An electron and a repulsive charge in a hard sphere with a rhombic field

In atomic units and without spin, H = ½p² + 1/r + 20(x² − y²) in the continuum ball r < 1, with ψ = 0 at its wall. Enclose E, the lowest level with L_z ≡ 0 mod 2, odd parity in y and even parity in z. Levels are counted within that sector.

Bounds are rounded outwards (lower ones and floors down, upper ones up). Gaps come from the printed numbers.

Split off U = 20(x² − y²), which is at least −20 in the ball. The rest separates, and local energies bound its first levels:
level | orbital (m) | at least | with U = −20
1 | 3d (2) | 18.23 | −1.77
2 | 5g (2) | 34.91 | 14.91
3 | 5g (4) | 34.91 | 14.91
4 | 4d (2) | 43.38 | 23.38
5 | 7i (2) | 56.60 | 36.60

Try f = r²(1 − r)Y(2, 2), where Y(ℓ, m) are normalized spherical harmonics with Condon–Shortley signs, taken real and going as sin mφ.
  (x² − y²)Y(2, 2) = r²[(2√21/21)Y(4, 4)], and ⟨r²⟩ = 28/55.
With ⟨½p²⟩ = 18 and ⟨1/r⟩ = 3/2, E ≤ 18 + 1.5 ≤ 19.50, and the variance is 148.5. Temple's bound E ≥ ⟨H⟩ − variance/(ρ − ⟨H⟩) needs a floor ρ under level 2 but above ⟨H⟩, and 14.91 is too low.

To raise it, replace U by sU − 20(1 − s), so that every level rises with s. A floor ρ for one level then stays valid at larger s. There, each negative root of (H − ρ)v = μ(H − ρ)²v in a basis gives a floor ρ + 1/μ for one of the levels below (Lehmann). With 168 polynomials, and each s chosen beforehand from their Ritz values:
s | floor used | new floors, from level 1 | seconds, given the matrices
0.6 | 36.60 for level 5 | 9.86, 25.83, 27.53, 35.47 | 0.01
0.95 | 35.47 for level 4 | 16.30, 32.03, 34.66 | 0.01
1 | 34.66 for level 3 | 17.20, 32.91 | 0.01
With ρ = 32.91 as the floor for level 2, the single function f gives about 19.500 − 148.5/13.41, so E ≥ 8. Four orthogonal functions, each normalized, do better:
function | row of H | row of H² | coefficient
r²(1 − r)Y(2, 2) | 19.5000, 6.1518, 4.7305, 0 | 528.778, 811.596, 307.482, 130.761 | 30
r²(1 − r)(r − 7/10)Y(2, 2) | 6.1518, 50.0238, 2.9346, 3.6272 | 811.596, 4168.035, 380.029, 662.467 | −7
r⁴(1 − r)Y(4, 4) | 4.7305, 2.9346, 40.3000, 17.3269 | 307.482, 380.029, 2550.988, 4422.791 | −4
r⁴(1 − r)(r − 11/14)Y(4, 4) | 0, 3.6272, 17.3269, 91.0455 | 130.761, 662.467, 4422.791, 16721.564 | 1
That mixture has ⟨H⟩ ≈ 16992.8773/966 ≈ 17.5910, ⟨H²⟩ ≈ 307475.705/966 ≈ 318.298 and variance 8.85, so 17.01 ≤ E ≤ 17.60.

Lehmann's lower bound is Temple's for the best mixture. Here it and Ritz's upper bound use polynomials in r, x, y and z that vanish at the wall, and Δ ≈ 15.7 is the distance to level 2.
degree | functions | Lehmann from 32.91 | Ritz | gap/Δ | seconds, given the matrices
3 | 1 | 8 | 20 | 0.76 | 0.004
4 | 2 | 16.9 | 18.4 | 0.096 | 0.005
5 | 5 | 17.01 | 17.49 | 0.031 | 0.005
6 | 8 | 17.187 | 17.243 | 0.0036 | 0.003
7 | 14 | 17.191 | 17.215 | 0.0015 | 0.005
9 | 30 | 17.20193 | 17.20252 | 3.8e-5 | 0.005
11 | 55 | 17.202304 | 17.202319 | 9.6e-7 | 0.007
The first floor, 14.91, is below E itself.

The best function has ⟨x² − y²⟩ ≈ −0.103 (f has 0), and its largest weights are 0.9406 on Y(2, 2), 0.0579 on Y(4, 4), 0.0010 on Y(6, 6), 4.3e-4 on Y(4, 2) and 8.3e-6 on Y(6, 4) (uncertified).

Scaling the applied field:
factor | steps in s | level 2's floor before | after | lower | upper
0.1 | 1 | 32.91 | 34.76 | 18.2246 | 18.2247
0.3 | 1 | 28.91 | 34.42 | 18.1421 | 18.1422
0.7 | 2 | 20.91 | 33.61 | 17.7293 | 17.7294
1 | 3 | 14.91 | 32.91 | 17.2023 | 17.2024
1.3 | 5 | 8.91 | 32.15 | 16.4891 | 16.4892